One proton and four neutrons in the 0g9/2 shell with a Gaussian force: bounds on the lowest I = 25/2, T = 3/2 level

One proton and four neutrons occupy one j = 9/2 orbit, a finite basis of 20 states, as in the simplest model of ⁸⁵Nb on a ⁸⁰Zr core. In MeV,
H = −2 n₀ − 1.93 n₁ − 1.8 n₂ − 1.65 n₃ − 1.5 n₄ − 1.38 n₅ − 1.31 n₆ − 1.3 n₇ − 1.41 n₈ − 1.76 n₉,
where n_J counts the pairs of angular momentum J = 0, …, 9 (isospin 1 for even J, 0 for odd). The pair energies come, scaled and rounded, from an attraction ∝ exp(−r²/μ²) that is the same in all partial waves, with μ = 2 in units of the oscillator length. Bound E, the lowest of the four levels with total spin I = 25/2 and isospin T = 3/2.

Bounds are rounded outwards (lower ones down, upper ones up), and the certificate's collected terms down. Gaps and percentages come from the printed numbers.

⟨H⟩ depends only on the mean n_J ≥ 0, so minimizing it under any conditions that every state obeys bounds E from below. There are 5·4/2 = 10 pairs, so E ≥ 10·(−2) = −20. Written as a sum over pairs, T² fixes Y = n₀ + n₂ + n₄ + n₆ + n₈ at T(T + 1)/2 + 3·5·3/8 = 15/2. Likewise I² fixes X = 2 n₁ + 6 n₂ + 12 n₃ + 20 n₄ + 30 n₅ + 42 n₆ + 56 n₇ + 72 n₈ + 90 n₉ at I(I + 1) + 5·3·j(j + 1) = 675/4 + 1485/4 = 540. These sum rules give −16.82, at n₀ = 25/8, n₈ = 35/8 and n₉ = 5/2.

The square of the rank-k multipole operator (k = 2, …, 9) can't be negative. Recoupled into pairs, it is G_k = 5 + 2 Σ R_k(J) n_J ≥ 0, with R_k(J) = −10(−1)^J{9/2 9/2 J; 9/2 9/2 k} (a 6j symbol). The isovector one (k ≥ 1) is G′_k = 15 + 2 (Σ_(J even) − 3 Σ_(J odd)) R_k(J) n_J ≥ 0. The SO(5) quasi-spin Casimir gives n₀ = [(5 − v)(21 − v)/4 + t(t + 1) − 15/4]/10 at seniority v and reduced isospin t. State counting allows (v, t) = (3, 1/2) and (5, 3/2), with n₀ = 3/5 and 0, so n₀ ≤ 3/5.

Of these 18 inequalities the minimum violates five. Each step imposes the violated one that raises the bound most. Only the closest runners-up are named, and bounds come from the unrounded minima.
1. G₃ = 5 − (6006 n₀ + 4550 n₁ + 2093 n₂ − 555 n₃ − 2429 n₄ − 2709 n₅ − 1120 n₆ + 1568 n₇ + 2940 n₈ − 1764 n₉)/3003 is −4.06 there. Imposing G₃ ≥ 0 gives E ≥ −16.32, at n₀ = 5/76, n₂ ≈ 3.34, n₈ ≈ 4.10 and n₉ = 5/2. In its place, n₀ ≤ 3/5 would give −16.41, G₅ (which was −3.1) would give −16.63 and G₉ (which was −1.3) would give −16.65.
Now all 18 hold. For a certificate, subtract the conditions with rounded multipliers, collect terms, and give all 10 pairs the lowest coefficient:
H ≥ H − 0.1238 G₃ − 0.6599 (Y − 15/2) − 0.006438 (X − 540)
≥ 7.8067 − 2.4123 n₀ − 1.7554 n₁ − 2.4123 n₂ − 1.7502 n₃ − 2.3888 n₄ − 1.6849 n₅ − 2.2865 n₆ − 1.5959 n₇ − 2.4123 n₈ − 2.4122 n₉
≥ 7.8067 − 10·2.4123 ≥ −16.32.
Leaving out one group at a time, the linear program falls to −16.41 without the odd-rank G_k, and can spare seniority, the G′_k or the even-rank G_k.

Trial states in this sector bound E from above. The best I = 25/2, T = 3/2 vector in 12 determinants (7 ms), with n_J ≈ 0.47, 0, 0.67, 0.28, 1.01, 0.21, 1.66, 0.29, 3.69, 1.72, gives E ≤ −15.19. (A state of greatest G₂ does as well, to two decimals.) The best vector's excess of 1.13 MeV over −16.32 comes from the certificate's terms (multiplier times value in the unrounded state), led by 0.1238·2.53 for G₃ (28%), 0.8164·0.291 for n₇ (21%), 0.1258·1.66 for n₆ (18%), 0.6621·0.282 for n₃ (17%) and 0.7274·0.210 for n₅ (14%).

For O of the form a†a†a† (T1) or a†a†a (T2), the three-body terms of O†O + OO† ≥ 0 cancel, which leaves 49 matrix conditions on the n_J, of size ≤ 10. Step 1 violates nine, above all T2 at rank 3/2 and isospin 1/2. That one implies −29 n₀ − n₁ − 24 n₂ + 25 n₃ + 98 n₄ + 49 n₅ + 30 n₆ + 29 n₇ − 28 n₈ + 39 n₉ ≥ 0, where step 1 has −99, and this cut alone gives −16.23. With all 49, a minimum (uncertified) has n_J ≈ 0.50, 0.18, 1.57, 0.00, 1.02, 0.00, 0.54, 0.00, 3.87, 2.32.
conditions | E ≥ | gap | time
sum rules | −16.82 | 418% | <1 ms
linear program | −16.32 | 290% | 2 ms
+ T1 | −16.32 | 290% | 20 ms
+ T2 | −15.96 | 197% | 60 ms
Gaps to the upper bound are shares of the 0.39 MeV of binding below −14.80, the mean energy of all T = 3/2 states. So −15.96 ≤ E ≤ −15.19 MeV, with the lower bound from the T2 row, whose own certificate isn't printed.

Adding ⟨H⟩ ≤ −15.19 and extremizing each n_J encloses its mean in the true lowest state.
J | linear program | + T1, T2
0 | 0.00 to 0.60 | 0.00 to 0.60
1 | 0.00 to 1.43 | 0.00 to 0.89
2 | 0.00 to 3.41 | 0.00 to 2.36
3 | 0.00 to 1.59 | 0.00 to 1.17
4 | 0.00 to 4.10 | 0.00 to 3.28
5 | 0.00 to 1.55 | 0.00 to 0.96
6 | 0.00 to 4.38 | 0.19 to 3.61
7 | 0.00 to 1.35 | 0.00 to 1.02
8 | 1.75 to 5.71 | 2.49 to 4.66
9 | 0.88 to 2.50 | 1.29 to 2.36
An average state of this isospin has n₉ = 19/22, so the lowest one has at least 1.4 times as many J = 9 pairs.